Ground-state bootstrap of a pair of quartic oscillators

On the whole of ℝ², with ħ = 1, H = ½(p_x² + p_y²) + V and
  V = 0.5(x⁴ + y⁴) + x²y².
Bound the ground energy E₀ on both sides.

Bounds, including derived ones, are rounded outwards (lower ones down, upper ones up). Widths, growth factors and percentages come from the printed numbers, and keep two significant digits.

Expanded, V = 0.5x⁴ + x²y² + 0.5y⁴. The ground state is invariant under y → −y, x → −x and (x, y) → (y, x). The partial derivatives of V are
  V_x = 2x³ + 2xy²
  V_y = 2x²y + 2y³
Stationarity, ⟨[H, O]⟩ = 0, gives
  O = xp_x: ⟨p_x²⟩ = 2⟨x⁴⟩ + 2⟨x²y²⟩
So E₀ = ⟨ε⟩, with ε = 1.5x⁴ + 3x²y² + 1.5y⁴.

Every state has ⟨O†O⟩ ≥ 0, and the ground state also has ⟨O†[H, O]⟩ ≥ 0, as O cannot lower its energy. For O = ∂_x + W, with a polynomial W, these are ⟨P⟩ ≥ 0 and ⟨N⟩ ≥ 0, where
  P = xV_x + W² − W_x, N = ½V_xx − 2WV_x + 0.5|∇W|², and likewise in the other variables.

From below:
  O = ∂_x + 1.3x: P₁ = 2x⁴ + 2x²y² + 1.69x² − 1.3
  O = ∂_y + 1.3y: P₂ = 2x²y² + 2y⁴ + 1.69y² − 1.3
  ε − 0.5P₁ − 0.5P₂ = 0.5x⁴ + x²y² + 0.5y⁴ − 0.845x² − 0.845y² + 1.3
This equals 0.93 + vᵀGv, where the positive pivots of G's Gaussian elimination show that it is a sum of squares:
  v = (x² + y², 1), G = [0.5, −0.4225; −0.4225, 0.37], pivots ≈ 0.50, 0.013
Hence E₀ ≥ 0.93.

From above:
  O = ∂_x + 2x: N₃ = −8x⁴ − 8x²y² + 3x² + y² + 2
  O = ∂_y + 2y: N₄ = −8x²y² − 8y⁴ + x² + 3y² + 2
  −ε − 0.25N₃ − 0.25N₄ = 0.5x⁴ + x²y² + 0.5y⁴ − x² − y² − 1
This equals −1.51 + vᵀGv:
  v = (x² + y², 1), G = [0.5, −0.5; −0.5, 0.51], pivots ≈ 0.50, 0.010
Hence E₀ ≤ 1.51.

From below:
  O = ∂_x + x + 0.4x³ + 0.4xy²: P₅ = 0.16x⁶ + 0.32x⁴y² + 0.16x²y⁴ + 2.8x⁴ + 2.8x²y² − 0.2x² − 0.4y² − 1
  O = ∂_x + x + 0.4x³ + 0.4xy²: N₆ = −1.6x⁶ − 3.2x⁴y² − 1.6x²y⁴ − 3.28x⁴ − 3.2x²y² + 0.08y⁴ + 4.2x² + 1.4y² + 0.5
  O = ∂_y + y + 0.4x²y + 0.4y³: P₇ = 0.16x⁴y² + 0.32x²y⁴ + 0.16y⁶ + 2.8x²y² + 2.8y⁴ − 0.4x² − 0.2y² − 1
  O = ∂_y + y + 0.4x²y + 0.4y³: N₈ = −1.6x⁴y² − 3.2x²y⁴ − 1.6y⁶ + 0.08x⁴ − 3.2x²y² − 3.28y⁴ + 1.4x² + 4.2y² + 0.5
  ε − 0.613P₅ − 0.0642N₆ − 0.613P₇ − 0.0642N₈ = 0.00464x⁶ + 0.01392x⁴y² + 0.01392x²y⁴ + 0.00464y⁶ − 0.01096x⁴ − 0.02192x²y² − 0.01096y⁴ + 0.00828x² + 0.00828y² + 1.1618
This equals 1.1618 + Σ vᵀGv:
  v = (xy², x³, x), G = [0.00792, 0.00246, −0.00596; 0.00246, 0.00464, −0.00548; −0.00596, −0.00548, 0.00828], pivots ≈ 0.0079, 0.0039, 4.0×10⁻⁴
  v = (y³, x²y, y), G = [0.00464, 0.003, −0.00548; 0.003, 0.009, −0.005; −0.00548, −0.005, 0.00828], pivots ≈ 0.0046, 0.0071, 0.0015
Hence E₀ ≥ 1.1618.

Give weight 1 to x and y and weight 2 to each momentum. Both conditions, for all O up to a total weight, and stationarity, for products of two such O, form a semidefinite program in the moments. Its least and greatest ⟨H⟩ bound E₀, and its duals are checked exactly. The width between the bounds is relative to the zero-point energy, E₀ − min V ≈ 1.17.

constraints | free moments | lower | upper | width | seconds
⟨V⟩ with position moments only | 3 | 0 | none | — | 0.03
weight 2, without ⟨O†[H, O]⟩ ≥ 0 | 3 | 0.944 | none | — | 0.02
weight 2 (8 operators) | 3 | 0.944 | 1.501 | 0.48 | 0.04
weight 3 (16 operators) | 6 | 1.1703 | 1.203 | 0.028 | 0.07
weight 4 (30 operators) | 10 | 1.17241374 | 1.17287 | 3.9×10⁻⁴ | 0.1
weight 5 (50 operators) | 15 | 1.17241452 | 1.17241472 | 1.7×10⁻⁷ | 0.2

Trial states give E₀ ≤ 1.1768 (Hartree product) and E₀ ≤ 1.17241454 (44 oscillator states a variable). The bootstrap's upper bound passes the first at weight 4.

With constraints left out at weight 4, each bound's distance from the opposite end of the best interval, [1.17241452, 1.17241454], grows by the factor in brackets:

restriction | lower | upper
no product of two momenta | 1.172338 (×96) | 1.17287 (×1.0)
no O above weight 2 mixes variables | 1.1659 (×8100) | 1.194 (×47)
⟨O†O⟩ only without momenta | 0.870 (×3.8×10⁵) | 1.199 (×58)
⟨O†[H, O]⟩ ≥ 0 only to weight 3, stationarity kept | 1.1703 (×2600) | 1.203 (×67)
⟨O†O⟩ only to weight 3 | 1.1707 (×2100) | 1.1790 (×14)

The same constraints bound other means. The further columns are uncertified.

mean of | certified at weight 4 | a loose optimum at weight 2, without ⟨O†[H, O]⟩ ≥ 0 | Hartree product state
x² | [0.32516, 0.32577] | 0.40 | 0.32
x²y² | [0.09762, 0.09782] | 0.079 | 0.10
x⁴ | [0.29304, 0.29327] | 0.24 | 0.29
p_x² | [0.78160, 0.78191] | 0.63 | 0.78

The covariance of x² and y² is in [−0.00851, −0.00790], so they are anticorrelated. O = x − 0.06x³ − 0.06xy² has zero mean, ⟨O[H, O]⟩ ≤ 0.429 and ⟨O²⟩ ≥ 0.2806, so E₁ − E₀ ≤ 1.529 (diagonalization gives 1.525). A Gaussian with variances 0.31 and 0.31 gives E₀ ≤ 1.1909, above the best upper bound by 1.6% of the zero-point energy.